Quantum Max Cut on a ring of 8, with weights

On 8 qubits, hᵢⱼ = (1 − SWAPᵢⱼ)/2 projects on a singlet. Bound the top eigenvalue λ of Σ w hᵢⱼ over the 8 edges:
w = 3 on 2–3, 3–4, 4–5, 5–6, 6–7
w = 2 on 1–2, 7–8
w = 1 on 1–8

Bounds are rounded outwards (lower ones down, upper ones up). Percentages come from the printed bounds, and the share of λ that the matching achieves is rounded down.

Any state's score bounds λ from below. A maximum cut, {1,3,5,7} | {2,4,6,8}, takes every edge, and scores 20/2 as a product state. Singlets on the matching 1–8, 2–3, 4–5, 6–7 leave 1/4 on the other edges, and score 10 + 10/4 = 12.5.

From above, a star of d edges has Σh ≤ (d+1)/2, so the positive parts of 2⟨h⟩ − 1 form a fractional matching. Its dual, yᵢ + yⱼ ≥ w with y = 2 on {2,4,6} and 1 on {3,5,7,8} (0 elsewhere), gives λ ≤ (20 + 10)/2 = 15.

Squares of Hermitian operators are nonnegative, and expand by h² = h and {hᵢⱼ, hᵢₖ} = (hᵢⱼ + hᵢₖ − hⱼₖ)/2. Images are under (1 8)(2 7)(3 6)(4 5).
  (3 − 2(h₁₂ + h₁₈))² = 9 − 6(h₁₂ + h₁₈) − 2h₂₈, weight 1, 2 images
  (3 − 2(h₁₂ + h₂₃))² = 9 − 6(h₁₂ + h₂₃) − 2h₁₃, weight 3, 2 images
  (3 − 2(h₂₃ + h₃₄))² = 9 − 6(h₂₃ + h₃₄) − 2h₂₄, weight 3, 2 images
  (3 − 2(h₃₄ + h₄₅))² = 9 − 6(h₃₄ + h₄₅) − 2h₃₅, weight 3, 2 images
The weighted sum is ≥ 0, with constant 2×9 + 2×3×9 + 2×3×9 + 2×3×9 = 180. Dropping non-edges, each coefficient of −h should reach 12w:
  1–2, 7–8: 6 + 3×6 = 24
  1–8: 2×6 = 12
  2–3, 6–7: 2×3×6 = 36
  3–4, 5–6: 2×3×6 = 36
  4–5: 2×3×6 = 36
So λ ≤ 180/12 = 15.

Diagonalization certifies 14.15562 ≤ λ ≤ 14.15563. Measured from the lower end, the stars are 6.0% off and these squares 6.0%. At level k of a hierarchy, a semidefinite program finds the best sum of squares of degree-k polynomials in Paulis or swaps:
  Pauli level 1 (16 moments): λ ≤ 20.0001, 41% off
  swap level 1 (130 moments): λ ≤ 14.2536, 0.69% off
  Pauli level 2 (130 moments): λ ≤ 14.1570, 0.0097% off
  swap level 1 plus products of two edges (233 moments, 0.1 s): λ ≤ 14.15563, <0.001% off

Uncertified ⟨h⟩ at swap level 1 (in brackets, the top eigenstate), for one edge of each symmetry class: 0.73 (0.73) on 1–2, 0.68 (0.64) on 1–8, 0.72 (0.71) on 2–3, 0.71 (0.70) on 3–4, 0.71 (0.69) on 4–5.

Total spin 4 scores 0. For each lower total spin S, the top eigenvalue, and its bound from swap level 1 with ⟨hS²⟩ = S(S+1)⟨h⟩ imposed:
  S = 3, irrep [7,1], dimension 8 − 1 = 7: x/2 ≈ 5.680, where x⁴ − 24x³ + 187x² − 528x + 396 = 0; bound 5.682
  S = 2, irrep [6,2], dimension 28 − 8 = 20: 10.266; bound 10.529
  S = 1, irrep [5,3], dimension 56 − 28 = 28: 13.099; bound 13.348
  S = 0, irrep [4,4], dimension 70 − 56 = 14: 14.156; bound 14.200
Only S = 0 has a bound reaching λ.

By the printed squares alone, the matching achieves 12.5/15 ≥ 83.3% of λ.